Weighted clusters for the mixed-field Ising antiferromagnet on the bilayer Union Jack lattice, J = (1, 1, 1, 1), g = 3.5, h = 1.5

Spins 1/2 with Pauli matrices X, Y, Z sit on the infinite bilayer Union Jack lattice. Its 2D cell has four sites (A1, A2, B1, B2), and A1(1,0) is A1 shifted by (1,0) cells. Each cell's 14 bonds form four symmetry classes:
class 1, J₁ = 1: A1–A1(1,0), A1–A1(0,1), A2–A2(1,0), A2–A2(0,1) (in a layer, making separate nets)
class 2, J₂ = 1: A1–B1, A1–B1(−1,0), A1–B1(0,−1), A1–B1(−1,−1), A2–B2, A2–B2(−1,0), A2–B2(0,−1), A2–B2(−1,−1) (in a layer, making separate nets)
class 3, J₃ = 1: A1–A2 (rungs, making dimers)
class 4, J₄ = 1: B1–B2 (rungs, making dimers)
H = Σ J ZᵢZⱼ − h Σ Xᵢ − g Σ Zᵢ counts each bond once, with g = 3.5 and h = 1.5. Bound the ground-state energy per site, e.

Bounds are rounded outwards (lower ones down, upper ones up), and a tiny safety margin can shift even round values. Gaps and percentages come from the printed numbers.

Let z₁, z₂, z₃, z₄ be the means of ⟨ZZ⟩ over each class, x(A), x(B) those of ⟨X⟩ over each letter's sites and m(A), m(B) those of ⟨Z⟩ over each letter's sites. Then e = z₁ + 2z₂ + 0.25 z₃ + 0.25 z₄ − 0.75 x(A) − 0.75 x(B) − 1.75 m(A) − 1.75 m(B). A site's X term anticommutes with its half of its bonds plus its Z term, of norm 8 at an A site and 6 at a B site. Their squares add, so e ≥ −(1/2)√(1.5² + 8²) − (1/2)√(1.5² + 6²) ≥ −7.1621.

Any state bounds e from above. These repeat a unit along the given cell vectors, perhaps with commuting or disjoint gates on top, so that interval arithmetic can evaluate them on the infinite lattice.
optimized unit | repeated by | e ≤
eight unentangled spins | (1,1) (1,−1) | −3.0655
eight spins with 28 commuting gates exp(−iθSᶻSᶻ), one a bond, in local axes | (1,1) (1,−1) | −3.0702
one 16-site cluster | (2,−2) (1,1) | −3.0688
one 16-site cluster joined by four 4-site gates | (2,−2) (1,1) | −3.0702

For Anderson's cluster bound, spread one cell's total couplings, 4 for z₁, 8 for z₂, 1 for z₃, 1 for z₄, −3 for x(A), −3 for x(B), −7 for m(A) and −7 for m(B), over the matching terms in a cluster, to make an operator W. Averaged over its symmetry copies, ⟨W⟩ = 4e in the ground state, so e ≥ λ/4 for its lowest eigenvalue λ. The weights can be tuned, and other terms added with weights that cancel over equivalent places, since neither changes that average. These are four of 29 clusters tried with tuned weights, each the best trade-off of bound and simplicity in its size range, except III, picked as a weaker contrast:
I, B1 with its five neighbours and one further site: B1, A1, A1(1,1), A1(1,0), A1(0,1), B2, A2
II, a class-4 bond with six of its eight neighbours: B1, B2, A1, A1(1,0), A1(0,1), A1(1,1), A2(1,0), A2(0,1)
III, a square with four of its 24 neighbours: A1, A2, A2(1,0), A1(1,0), B1, B2, B1(0,−1), B2(0,−1)
IV, a class-4 bond with its eight neighbours: B1, B2, A1, A2, A1(1,0), A1(0,1), A2(1,0), A2(0,1), A1(1,1), A2(1,1)

The table has certified lower bounds on e, with the number of free weights in brackets. The gap is from a row's best bound to the best trial state's energy, relative to that energy's magnitude, 3.0702.
cluster | sites | bonds by class | equal weights | tuned weights | added pair terms | added three-site terms | gap | seconds
I | 7 | 4+5+1+1 | −3.1350 | −3.0811 (12) | −3.0800 (53) | not run | 0.32% | 0.5
II | 8 | 4+6+2+1 | −3.2772 | −3.0782 (8) | −3.0771 (39) | not run | 0.22% | 0.6
III | 8 | 2+8+2+2 | −3.1003 | none free | none free | none free | 0.98% | <0.1
IV | 10 | 8+8+4+1 | −3.0758 | none free | none free | none free | 0.18% | 0.1
The 7 sites of I beat the 8 of III by 0.0203.

Number the sites of II from 1 to 8. Each row's terms share its weight evenly.
for | terms | equal weight | mean in a ground state of that W | tuned weight
z₁ | 3–4, 3–5, 4–6, 5–6 | 4 | −0.941 | 4
z₂ | 1–3, 1–6 | 8/3 | 0.867 | 4
z₂ | 1–4, 1–5 | 8/3 | −0.882 | 4
z₂ | 2–7, 2–8 | 8/3 | 0.001 | 0
z₃ | 4–7, 5–8 | 1 | −0.868 | 1
z₄ | 1–2 | 1 | 0.041 | 1
x(A) | 3, 6 | −1 | 0.262 | −1.2
x(A) | 4, 5 | −1 | 0.218 | −1.5
x(A) | 7, 8 | −1 | 0.425 | −0.3
x(B) | 1 | −1.5 | 0.422 | −3
x(B) | 2 | −1.5 | 0.963 | 0
m(A) | 3, 6 | −7/3 | 0.964 | −3.4
m(A) | 4, 5 | −7/3 | −0.974 | −3.5
m(A) | 7, 8 | −7/3 | 0.887 | −0.1
m(B) | 1 | −3.5 | 0.901 | −6.1
m(B) | 2 | −3.5 | 0.084 | −0.9
Equal weights let z₂ be −0.882 on 1–4 but 0.867 on the equivalent 1–3. Tuning gives these two terms the weights 2.0 and 2.0, and both means become −0.007 in a mixture of the tuned W's lowest states. With these rounded weights, interval Cholesky factorization proves W ≥ −12.3151, so e ≥ −3.0788. The table's −3.0782 comes from a separate certificate, with the weights tuned to seven decimals.

The best lower bound is the table's entry for IV with equal weights, whose certificate isn't printed. So −3.0758 ≤ e ≤ −3.0702, which is 0.0047 to 0.0103 below the unentangled state's −3.0655.
uncertified mean | optimum of cluster IV | best trial state | difference × coefficient in e
z₁ | −0.8883 | −0.9014 | −0.0131
z₂ | −0.0060 | −0.0020 | 0.0080
z₃ | −0.8854 | −0.9020 | −0.0042
z₄ | 0.7152 | 0.7337 | 0.0046
x(A) | 0.3329 | 0.3114 | 0.0161
x(B) | 0.5117 | 0.5053 | 0.0048
m(A) | 0.0054 | 0.0019 | 0.0061
m(B) | 0.8514 | 0.8611 | −0.0170
The last column adds up to 0.0053, which differs from cluster IV's gap of 0.0056 owing to rounding.

Reusing cluster IV, without added terms, at other values of h gives these bounds, beside some of its uncertified means:
h | e ≥ | x(A) | x(B)
0 | −2.7501 | 0.00 | 0.00
0.5 | −2.7875 | 0.10 | 0.20
1 | −2.8976 | 0.21 | 0.37
2 | −3.3201 | 0.49 | 0.62
2.5 | −3.6325 | 0.67 | 0.71
3.5 | −4.4138 | 0.87 | 0.82
Used as a trial state at another h, the original ground state has energy e + (−0.5 x(A) − 0.5 x(B))(h − 1.5), which can't be below that row's bound. Since e ≤ −3.0702, h = 2 gives 0.5 x(A) + 0.5 x(B) ≤ (−3.3201 + 3.0702)/(−0.5) ≤ 0.500 and h = 1 gives 0.5 x(A) + 0.5 x(B) ≥ (−2.8976 + 3.0702)/0.5 ≥ 0.345.